Lehmann's bounds on four ¹A′ levels of Li₂He⁶⁺ (isosceles triangle with apex angle 90°, R = 1 bohr)

Two electrons move in the continuum around fixed nuclei: Li(1) and He are each a distance R from Li(2), at an angle of 90°, where R = 1. In atomic units Ĥ = h₁ + h₂ + 1/r₁₂, with h = −∇²/2 − 3/r_Li(1) − 3/r_Li(2) − 2/r_He. Energies omit the nuclear repulsion, 6/1 + 9/1 + 6/1.414 ≈ 19.243. The point group is Cs, with Li(1) at (0.67, 0, 0), Li(2) at (−0.26, −0.37, 0) and He at (−0.63, 0.56, 0). In the sector ¹A′ (totally symmetric), the levels are E₀ ≤ E₁ ≤ …, with each multiplet counted once. Enclose the lowest few together.

Energy bounds are rounded outwards (lower ones and ρ down, upper ones up), and certified gaps are rounded up. Heights above E₀ and their percentages come from the printed bounds.

The states of h below −2.51 are counted by the eigenvalues above 1 of its Birman–Schwinger kernel. Expanding that in 1518 Sturmians, with a bound on the rest, shows that eigenvalue number 14 is at most 0.962, so there are only 13: 9×a′ + 4×a″. Gaussian orbitals |i⟩ approximate those, and 8×a′ + 3×a″ more allow for correlation. Bounds on their residuals prove h ≥ Σ eᵢ|i⟩⟨i| − 2.51(1 − P), where P projects on all 24. These are the main ones used below, with their radius about the centre of charge, their mean inverse distance from each kind of centre (which shows where they sit) and their e:

orbital | √⟨r²⟩ | ⟨1/r_Li(1)⟩ | ⟨1/r_Li(2)⟩ | ⟨1/r_He⟩ | e
1a′ | 0.663 | 1.71 | 2.37 | 1.02 | −10.059
2a′ | 0.830 | 2.48 | 1.72 | 0.90 | −8.019
3a′ | 0.983 | 0.82 | 1.33 | 2.08 | −6.407
4a′ | 1.4 | 0.90 | 1.01 | 0.86 | −4.307
5a′ | 1.4 | 0.99 | 0.88 | 0.82 | −3.833

Without repulsion a configuration has its bare energy, the sum of its e. A state with an electron outside P is only known to lie above −10.059 − 2.51 = −12.569, a ceiling on every bound from these orbitals. Bazley's projection restores part of the repulsion: by Cauchy–Schwarz, 1/r₁₂ is at least the operator that is (Q r₁₂ Q)⁻¹ on a set Q of configurations and 0 elsewhere, so that replacement lowers every level.

Alone in Q, a configuration is lifted by 1/⟨r₁₂⟩, which is less than its true ⟨1/r₁₂⟩, while the others stay at their bare energies. The lowest few are:

sector | configuration | bare | ⟨r₁₂⟩ | bare + 1/⟨r₁₂⟩ | ⟨1/r₁₂⟩
¹A′ | (1a′)² | −10.059 − 10.059 = −20.118 | 0.8226 | −18.90 | 1.62
¹A′ | 1a′ 2a′ | −10.059 − 8.019 = −18.078 | 0.7335 | −16.71 | 1.87
¹A′ | 1a′ 3a′ | −10.059 − 6.407 = −16.466 | 1.074 | −15.53 | 1.24
¹A′ | (2a′)² | −8.019 − 8.019 = −16.038 | 0.9698 | −15.01 | 1.52
¹A′ | 2a′ 3a′ | −8.019 − 6.407 = −14.426 | 1.279 | −13.64 | 1.01
¹A′ | 1a′ 4a′ | −10.059 − 4.307 = −14.366 | 1.358 | −13.63 | 1.01
¹A′ | 1a′ 5a′ | −10.059 − 3.833 = −13.892 | 1.441 | −13.20 | 0.901

That projection supplies a ρ ≤ Eₙ. Take the lowest n Ritz functions ψ of K correlated Gaussians, with upper bounds λ and residuals r = (Ĥ − λ)ψ. If their matrix of (Ĥ − x)(Ĥ − ρ) has k negative eigenvalues, then at least k levels lie between x and ρ, so Eₙ₋ₖ > x. That is Lehmann's bound. Even with half its kinetic energy, h is certified to stay above −15. So with T the electrons' kinetic energy and any s > 0, Ĥ + c ≥ (T + s)/2 for c = 30 + s/2. Dividing the product by Ĥ + c gives a weighted bound, in which (ρ + c)μ takes the place of ‖r‖² when x is near λ, for a certified μ ≥ 2⟨r|(T + s)⁻¹|r⟩. For comparison, "one by one" estimates the gap from applying that to single functions from the top down, each taking as its ρ the better of the result for the level above and Bazley's bound on it.

¹A′ has 17·18/2 (a′⊗a′) + 7·8/2 (a″⊗a″) = 181 configurations. With Q made from the lowest orbitals:

orbitals | size of Q | E₀ ≥ | E₁ ≥ | E₂ ≥ | E₃ ≥ | E₄ ≥
1 | 1 | −18.903 | −18.078 | −16.466 | −16.038 | −14.426
2 | 3 | −18.848 | −16.694 | −16.466 | −14.896 | −14.426
3 | 6 | −18.825 | −16.683 | −15.481 | −14.892 | −14.366
4 | 7 | −18.820 | −16.683 | −15.481 | −14.892 | −14.366
6 | 16 | −18.795 | −16.662 | −15.473 | −14.854 | −13.846
9 | 31 | −18.785 | −16.628 | −15.464 | −14.835 | −13.633
13 | 55 | −18.777 | −16.620 | −15.432 | −14.828 | −13.621
18 | 115 | −18.737 | −16.573 | −15.416 | −14.755 | −13.587
24 | 181 | −18.699 | −16.490 | −15.352 | −14.700 | −13.561

Take n = 4, ρ = −13.561, s = 5 and c = 32.5. In brackets is each Ritz value's gap to its weighted lower bound, with both rounded outwards:

K | λ₀ | λ₁ | λ₂ | λ₃ | seconds
8 | −18.367 (9.486) | −16.002 (6.787) | −14.277 (5.689) | −13.987 (5.235) | 0.6
16 | −18.531 (1.096) | −16.224 (2.958) | −15.055 (3.885) | −14.399 (3.089) | 1.0
32 | −18.593 (0.245) | −16.318 (0.608) | −15.219 (1.301) | −14.524 (1.896) | 1.9
64 | −18.615 (0.058) | −16.353 (0.137) | −15.270 (0.351) | −14.568 (0.418) | 4.4
128 | −18.620 (0.012) | −16.360 (0.026) | −15.283 (0.067) | −14.577 (0.078) | 13
256 | −18.6215 (0.0018) | −16.3618 (0.0041) | −15.286 (0.011) | −14.579 (0.015) | 45

At K = 256, the certified gaps compare with the estimates from the matrix's diagonal alone:

level | ‖r‖²/(ρ − λ) | unweighted gap | μ(ρ + c)/(ρ − λ) | weighted gap | one by one
E₀ | 2.42/5.0605 ≈ 0.48 | 0.53 | 0.000475·18.939/5.0605 ≈ 0.0018 | 0.0018 | 0.0034
E₁ | 2.63/2.8008 ≈ 0.94 | 1.5 | 0.000595·18.939/2.8008 ≈ 0.0040 | 0.0041 | 0.0097
E₂ | 2.80/1.725 ≈ 1.6 | 2.0 | 0.000925·18.939/1.725 ≈ 0.010 | 0.011 | 0.024
E₃ | 3.17/1.018 ≈ 3.1 | 2.4 | 0.000751·18.939/1.018 ≈ 0.014 | 0.015 | 0.014

level | leading configurations (uncertified) | best enclosure | height above E₀
E₀ | (1a′)² 97% | [−18.6233, −18.6215] | —
E₁ | 1a′ 2a′ 94% | [−16.3659, −16.3618] | [2.2556, 2.2615] (±0.13%)
E₂ | 1a′ 3a′ 94% | [−15.297, −15.286] | [3.3245, 3.3373] (±0.19%)
E₃ | (2a′)² 93% | [−14.594, −14.579] | [4.0275, 4.0443] (±0.21%)